A Robin wall in a quadratic-plus-cubic potential

(a) A particle on x > 0, with ψ′(0) = (1/4)ψ(0), has H = −d²/dx² + V with V = x³/2 + x²/4 (ħ²/2m = 1). Enclose its lowest energy E₀.
(b) A particle on x > 0, with ψ′(0) = (1/2)ψ(0), has H = −d²/dx² + V with V = x³/2 + x²/4 (ħ²/2m = 1). Enclose its lowest energy E₀.
(c) A particle on x > 0, with ψ′(0) = (3/2)ψ(0), has H = −d²/dx² + V with V = x³/2 + x²/4 (ħ²/2m = 1). Enclose its lowest energy E₀.

Bounds are rounded outwards (lower ones down, upper ones up). Gaps and percentages come from the rounded numbers as printed.

(a) The energy is ∫(ψ′² + Vψ²) + (1/4)ψ(0)². Completing the square with any W gives ∫((ψ′ + Wψ)² + Uψ²), with U = V + W′ − W², plus a boundary term. The boundary term is (W(0) + 1/4)ψ(0)², so W(0) = −1/4 gives E₀ ≥ inf U.

With W = ax − 1/4, inf U is largest near a = 1.15. For W = 23x/20 − 1/4, U = x³/2 + x²/4 + 23/20 − (529x²/400 − 23x/40 + 1/16), and
  U − 13/12 = x³/2 − 429x²/400 + 23x/40 + 1/240 = (x − 13/12)²(x/2 + 61/24240) + (21/2525)(x − 55/144)² ≥ 0
so E₀ ≥ 13/12 > 1.083.

Upper bound. In this form of the energy a trial state needs no condition at 0. Take ψ = (1 + 2x)φ with φ = e^(−5x/3), so that ψ′/φ = 1/3 − 10x/3. Averaging over the normalized φ², ⟨xⁿ⁺¹⟩/⟨xⁿ⟩ = 3(n + 1)/10, so ⟨x⟩ = 3/10, ⟨x²⟩ = 9/50, ⟨x³⟩ = 81/500, ⟨x⁴⟩ = 243/1250 and ⟨x⁵⟩ = 729/2500. Then
  norm = ⟨4x² + 4x + 1⟩ = 18/25 + 6/5 + 1 = 73/25
  kinetic = ⟨100x²/9 − 20x/9 + 1/9⟩ = 2 − 2/3 + 1/9 = 13/9
  potential = ⟨2x⁵ + 3x⁴ + 3x³/2 + x²/4⟩ = 729/1250 + 729/1250 + 243/1000 + 9/200 = 909/625
Also ψ(0)²/∫φ² = 10/3, so E₀ ≤ (13/9 + 909/625 + 5/6)/(73/25) = 41987/32850 < 1.279.

Take ψ = (1 + 5x/2 + 5x²)φ with φ = e^(−5x/2), so that ψ′/φ = 15x/4 − 25x²/2. Averaging over the normalized φ², ⟨xⁿ⁺¹⟩/⟨xⁿ⟩ = (n + 1)/5, so ⟨x⟩ = 1/5, ⟨x²⟩ = 2/25, ⟨x³⟩ = 6/125, ⟨x⁴⟩ = 24/625, ⟨x⁵⟩ = 24/625, ⟨x⁶⟩ = 144/3125 and ⟨x⁷⟩ = 1008/15625. Then
  norm = ⟨25x⁴ + 25x³ + 65x²/4 + 5x + 1⟩ = 24/25 + 6/5 + 13/10 + 1 + 1 = 273/50
  kinetic = ⟨625x⁴/4 − 375x³/4 + 225x²/16⟩ = 6 − 9/2 + 9/8 = 21/8
  potential = ⟨25x⁷/2 + 75x⁶/4 + 115x⁵/8 + 105x⁴/16 + 7x³/4 + x²/4⟩ = 504/625 + 108/125 + 69/125 + 63/250 + 21/250 + 1/50 = 3223/1250
Also ψ(0)²/∫φ² = 5, so E₀ ≤ (21/8 + 3223/1250 + 5/4)/(273/50) = 32267/27300 < 1.182.

So 1.083 ≤ E₀ ≤ 1.182, a gap of 8.6% of the zero-point energy. Numerically (uncertified) E₀ ≈ 1.1571. On the same scale the lower bound misses it by 6.4%, and the upper bounds 1.279 and 1.182 by 11% and 2.2%.

(b) The energy is ∫(ψ′² + Vψ²) + (1/2)ψ(0)². The boundary term is (W(0) + 1/2)ψ(0)², so W(0) = −1/2 gives E₀ ≥ inf U.

With W = ax − 1/2, inf U is largest near a = 1.38. For W = 11x/8 − 1/2, U = x³/2 + x²/4 + 11/8 − (121x²/64 − 11x/8 + 1/4), and
  U − 9/8 = x³/2 − 105x²/64 + 11x/8 = (1/2)x(x − 105/64)² + 239x/8192 ≥ 0
so E₀ ≥ 9/8 = 1.125.

With W = ax/(x + 5) − 1/2, inf U is largest near a = 7.42. For W = 22x/(3(x + 5)) − 1/2, U = x³/2 + x²/4 + 110/(3(x + 5)²) − (41x − 15)²/(36(x + 5)²), and
  (x + 5)²(U − 73/60) = x⁵/2 + 21x⁴/4 + 15x³ − 7499x²/180 + 22x = x²(x − 1)²(x/2 + 25/4) + 27x(x − 9/10)² + 31x²/45 + 13x/100 ≥ 0
so E₀ ≥ 73/60 > 1.216.

Upper bound. Take ψ = (1 + 8x/3)φ with φ = e^(−5x/3), so that ψ′/φ = 1 − 40x/9. Averaging over the normalized φ², ⟨xⁿ⁺¹⟩/⟨xⁿ⟩ = 3(n + 1)/10, so ⟨x⟩ = 3/10, ⟨x²⟩ = 9/50, ⟨x³⟩ = 81/500, ⟨x⁴⟩ = 243/1250 and ⟨x⁵⟩ = 729/2500. Then
  norm = ⟨64x²/9 + 16x/3 + 1⟩ = 32/25 + 8/5 + 1 = 97/25
  kinetic = ⟨1600x²/81 − 80x/9 + 1⟩ = 32/9 − 8/3 + 1 = 17/9
  potential = ⟨32x⁵/9 + 40x⁴/9 + 11x³/6 + x²/4⟩ = 648/625 + 108/125 + 297/1000 + 9/200 = 5607/2500
Also ψ(0)²/∫φ² = 10/3, so E₀ ≤ (17/9 + 5607/2500 + 5/3)/(97/25) < 1.495.

Take ψ = (1 + 8x/3 + 35x²/6)φ with φ = e^(−5x/2), so that ψ′/φ = −175x²/12 + 5x + 1/6. Averaging over the normalized φ², ⟨xⁿ⁺¹⟩/⟨xⁿ⟩ = (n + 1)/5, so ⟨x⟩ = 1/5, ⟨x²⟩ = 2/25, ⟨x³⟩ = 6/125, ⟨x⁴⟩ = 24/625, ⟨x⁵⟩ = 24/625, ⟨x⁶⟩ = 144/3125 and ⟨x⁷⟩ = 1008/15625. Then
  norm = ⟨1225x⁴/36 + 280x³/9 + 169x²/9 + 16x/3 + 1⟩ = 98/75 + 112/75 + 338/225 + 16/15 + 1 = 1433/225
  kinetic = ⟨30625x⁴/144 − 875x³/6 + 725x²/36 + 5x/3 + 1/36⟩ = 49/6 − 7 + 29/18 + 1/3 + 1/36 = 113/36
  potential = ⟨1225x⁷/72 + 385x⁶/16 + 103x⁵/6 + 265x⁴/36 + 11x³/6 + x²/4⟩ = 686/625 + 693/625 + 412/625 + 106/375 + 11/125 + 1/50 = 12211/3750
Also ψ(0)²/∫φ² = 5, so E₀ ≤ (113/36 + 12211/3750 + 5/2)/(1433/225) < 1.397.

So 1.216 ≤ E₀ ≤ 1.397, a gap of 13% of the zero-point energy. Numerically (uncertified) E₀ ≈ 1.3667. On the same scale the lower bounds 1.125 and 1.216 miss it by 18% and 11%, and the upper bounds 1.495 and 1.397 by 9.4% and 2.2%.

(c) The energy is ∫(ψ′² + Vψ²) + (3/2)ψ(0)². The boundary term is (W(0) + 3/2)ψ(0)², so W(0) = −3/2 gives E₀ ≥ inf U.

With W = ax − 3/2, inf U is largest near a = 1.91. For W = 5x/3 − 3/2, U = x³/2 + x²/4 + 5/3 − (25x²/9 − 5x + 9/4), and
  U + 7/12 = x³/2 − 91x²/36 + 5x = (1/2)x(x − 3)² + 17x²/36 + x/2 ≥ 0
so E₀ ≥ −7/12 > −0.59.

With W = ax/(x + 2) − 3/2, inf U is largest near a = 6.93. For W = 7x/(x + 2) − 3/2, U = x³/2 + x²/4 + 14/(x + 2)² − (11x − 6)²/(4(x + 2)²), and
  (x + 2)²(U − 9/8) = x⁵/2 + 9x⁴/4 + 3x³ − 243x²/8 + 57x/2 + 1/2 = x(x − 3/2)²(x²/2 + 15x/4 + 105/8) + (9/16)(x − 11/12)² + 7/256 ≥ 0
so E₀ ≥ 9/8 > 1.12.

Upper bound. Take ψ = (1 + 4x)φ with φ = e^(−3x/2), so that ψ′/φ = 5/2 − 6x. Averaging over the normalized φ², ⟨xⁿ⁺¹⟩/⟨xⁿ⟩ = (n + 1)/3, so ⟨x⟩ = 1/3, ⟨x²⟩ = 2/9, ⟨x³⟩ = 2/9, ⟨x⁴⟩ = 8/27 and ⟨x⁵⟩ = 40/81. Then
  norm = ⟨16x² + 8x + 1⟩ = 32/9 + 8/3 + 1 = 65/9
  kinetic = ⟨36x² − 30x + 25/4⟩ = 8 − 10 + 25/4 = 17/4
  potential = ⟨8x⁵ + 8x⁴ + 5x³/2 + x²/4⟩ = 320/81 + 64/27 + 5/9 + 1/18 = 1123/162
Also ψ(0)²/∫φ² = 3, so E₀ ≤ (17/4 + 1123/162 + 9/2)/(65/9) = 5081/2340 < 2.18.

Take ψ = (1 + 7x/2 + 10x²)φ with φ = e^(−5x/2), so that ψ′/φ = −25x² + 45x/4 + 1. Averaging over the normalized φ², ⟨xⁿ⁺¹⟩/⟨xⁿ⟩ = (n + 1)/5, so ⟨x⟩ = 1/5, ⟨x²⟩ = 2/25, ⟨x³⟩ = 6/125, ⟨x⁴⟩ = 24/625, ⟨x⁵⟩ = 24/625, ⟨x⁶⟩ = 144/3125 and ⟨x⁷⟩ = 1008/15625. Then
  norm = ⟨100x⁴ + 70x³ + 129x²/4 + 7x + 1⟩ = 96/25 + 84/25 + 129/50 + 7/5 + 1 = 609/50
  kinetic = ⟨625x⁴ − 1125x³/2 + 1225x²/16 + 45x/2 + 1⟩ = 24 − 27 + 49/8 + 9/2 + 1 = 69/8
  potential = ⟨50x⁷ + 60x⁶ + 269x⁵/8 + 185x⁴/16 + 9x³/4 + x²/4⟩ = 2016/625 + 1728/625 + 807/625 + 111/250 + 27/250 + 1/50 = 9817/1250
Also ψ(0)²/∫φ² = 5, so E₀ ≤ (69/8 + 9817/1250 + 15/2)/(609/50) < 1.97.

So 1.12 ≤ E₀ ≤ 1.97, a gap of 45% of the zero-point energy. Numerically (uncertified) E₀ ≈ 1.910. On the same scale the lower bounds −0.59 and 1.12 miss it by 131% and 41%, and the upper bounds 2.18 and 1.97 by 14% and 3.1%.